A wire network of eight cells at flux 3/8 per square

· 1 2 ·
· 3 4 5
6 3 3 7
6 8 · ·

Equal digits mark the unit squares of one cell, and thin wires follow the cells' outlines. With f = 3/8 flux quanta per square, bound the lowest eigenvalue λ of (−i d/ds − a)², where a is the vector potential along a wire and junctions are Kirchhoff. In a superconductor, λ sets the Little–Parks shift of Tc.

Bounds are rounded outwards (lower ones down, upper ones up). Percentages come from the printed bounds.

From the picture's lower left corner, the junctions are at A(2, 4), B(1, 3), C(2, 3), D(3, 3), E(1, 2), F(3, 2), G(4, 2), H(1, 1), I(2, 1), J(3, 1), K(1, 0). A ring of length P whose flux is δ from an integer costs at least (2πδ/P)². Share out each wire's kinetic energy among rings:

cells enclosed | wires | P | flux | level | share | share×level ≥
1 | AB AC BC | 4 | 3/8 | 9π²/256 | 1/6 | 0.0578
2 | AC AD CD | 4 | 3/8 | 9π²/256 | 1/6 | 0.0578
4 | CD CF DF | 4 | 3/8 | 9π²/256 | 1/6 | 0.0578
5 | DF DG FG | 4 | 3/8 | 9π²/256 | 1/6 | 0.0578
6 | EH EK HK | 6 | 3/4 | π²/144 | 2/3 | 0.0456
7 | FG FJ GJ | 4 | 3/8 | 9π²/256 | 1/6 | 0.0578
8 | HI HK IK | 4 | 3/8 | 9π²/256 | 1/6 | 0.0578
3, 4 | BC BE CD DF EH FJ HI IJ | 8 | 3/2 | π²/64 | 1/3 | 0.0514
1, 2, 4, 5 | AB AD BC CF DG FG | 10 | 3/2 | π²/100 | 1/6 | 0.0164
2, 4, 5, 7 | AC AD CF DG FJ GJ | 10 | 3/2 | π²/100 | 1/6 | 0.0164
3, 4, 6, 8 | BC BE CD DF EK FJ IJ IK | 12 | 21/8 | π²/256 | 1/3 | 0.0128

No wire's shares may exceed 1 in all, and each wire collects share×level from every ring through it. The phase θ is for later.

wire | cells beside it | ℓ | θ = 2πf∫x dy | share used | cost per probability
AB | 1 | 2 | −3π/4 | 1/3 | 0.0578 + 0.0164 = 0.0742
AC | 1, 2 | 1 | −3π/2 | 1/2 | 0.0578 + 0.0578 + 0.0164 = 0.1320
AD | 2 | 2 | −9π/4 | 1/2 | 0.0578 + 0.0164 + 0.0164 = 0.0906
BC | 1, 3 | 1 | 0 | 1 | 0.0578 + 0.0514 + 0.0164 + 0.0128 = 0.1384
BE | 3 | 1 | −3π/4 | 2/3 | 0.0514 + 0.0128 = 0.0642
CD | 2, 4 | 1 | 0 | 1 | 0.0578 + 0.0578 + 0.0514 + 0.0128 = 0.1798
CF | 3, 4 | 2 | −3π/2 | 1/2 | 0.0578 + 0.0164 + 0.0164 = 0.0906
DF | 4, 5 | 1 | −9π/4 | 1 | 0.0578 + 0.0578 + 0.0514 + 0.0128 = 0.1798
DG | 5 | 2 | −3π | 1/2 | 0.0578 + 0.0164 + 0.0164 = 0.0906
EH | 3, 6 | 1 | −3π/4 | 1 | 0.0456 + 0.0514 = 0.0970
EK | 6 | 4 | 0 | 1 | 0.0456 + 0.0128 = 0.0584
FG | 5, 7 | 1 | 0 | 1/2 | 0.0578 + 0.0578 + 0.0164 = 0.1320
FJ | 3, 7 | 1 | −9π/4 | 1 | 0.0578 + 0.0514 + 0.0164 + 0.0128 = 0.1384
GJ | 7 | 2 | −3π | 1/3 | 0.0578 + 0.0164 = 0.0742
HI | 3, 8 | 1 | 0 | 1/2 | 0.0578 + 0.0514 = 0.1092
HK | 6, 8 | 1 | −3π/4 | 5/6 | 0.0456 + 0.0578 = 0.1034
IJ | 3 | 1 | 0 | 2/3 | 0.0514 + 0.0128 = 0.0642
IK | 8 | 2 | −3π/2 | 1/2 | 0.0578 + 0.0128 = 0.0706

The cheapest wire bounds the whole, so λ ≥ 0.0584, set by EK. From above, London's trial state has constant modulus. If its phase winds (0, 0, 1, 1, 0, 1, 0, 0) times around the cells, its loop currents 2πj obey Kirchhoff's equations, with lengths as resistances and winding − flux as the source:

4j₁ − j₂ − j₃ = −3/8
−j₁ + 4j₂ − j₄ = −3/8
−j₁ + 8j₃ − 2j₄ − j₆ − j₇ − j₈ = 1 − 9/8
−j₂ − 2j₃ + 4j₄ − j₅ = 1 − 3/8
−j₄ + 4j₅ − j₇ = −3/8
−j₃ + 6j₆ − j₈ = 1 − 3/4
−j₃ − j₅ + 4j₇ = −3/8
−j₃ − j₆ + 4j₈ = −3/8

Thus j ≈ (−0.128934, −0.104513, −0.036223, 0.085882, −0.104513, 0.019299, −0.128934, −0.097981), and Σj×(right side) ≈ 0.27486. Times 4π², over the total length 27, this gives λ ≤ 0.4019. The windings (0, 1, 1, 0, 1, 1, 0, 0) give the next-lowest value, 0.4173.

Solving on each wire gives an exact count. The levels below k² number Σ⌊kℓ/π⌋ plus the negative pivots of the Hermitian matrix with diagonal Σ cot kℓ and off-diagonals −Σexp(iθ)/sin kℓ.

Here every kℓ is below π, so only the pivots count.

k | pivots, A to K | count
0.4415 | 3.76, 4.61, 4.96, 4.76, 2.65, 6.00, 2.78, 4.27, 3.77, 2.45, 0.00010 | 0
0.4416 | 3.76, 4.61, 4.96, 4.76, 2.65, 5.99, 2.78, 4.27, 3.77, 2.45, −0.0024 | 1

The count gives 0.194922 ≤ λ ≤ 0.195011. The rings reach 30% of that upper bound, and London's exceeds it by 106%.

The three methods at this and other fields:

flux f | rings' bound, best shares | λ | London's bound | windings
1/20 | 0.0180 | 0.0307 to 0.0308 | 0.0311 | (0, 0, 0, 0, 0, 0, 0, 0)
1/10 | 0.0449 | 0.0921 to 0.0922 | 0.102 | (0, 0, 1, 0, 0, 0, 0, 0)
1/5 | 0.0667 | 0.182 to 0.183 | 0.193 | (0, 0, 1, 0, 0, 0, 0, 0)
3/10 | 0.0818 | 0.210 to 0.211 | 0.352 | (0, 0, 1, 1, 0, 1, 0, 0)
3/8 | 0.0593 | 0.194922 to 0.195011 | 0.402 | (0, 0, 1, 1, 0, 1, 0, 0)
2/5 | 0.0438 | 0.192 to 0.193 | 0.441 | (0, 0, 1, 1, 0, 1, 1, 0)
1/2 | 0.0951 | 0.188 to 0.189 | 0.427 | (0, 1, 2, 0, 1, 1, 0, 0)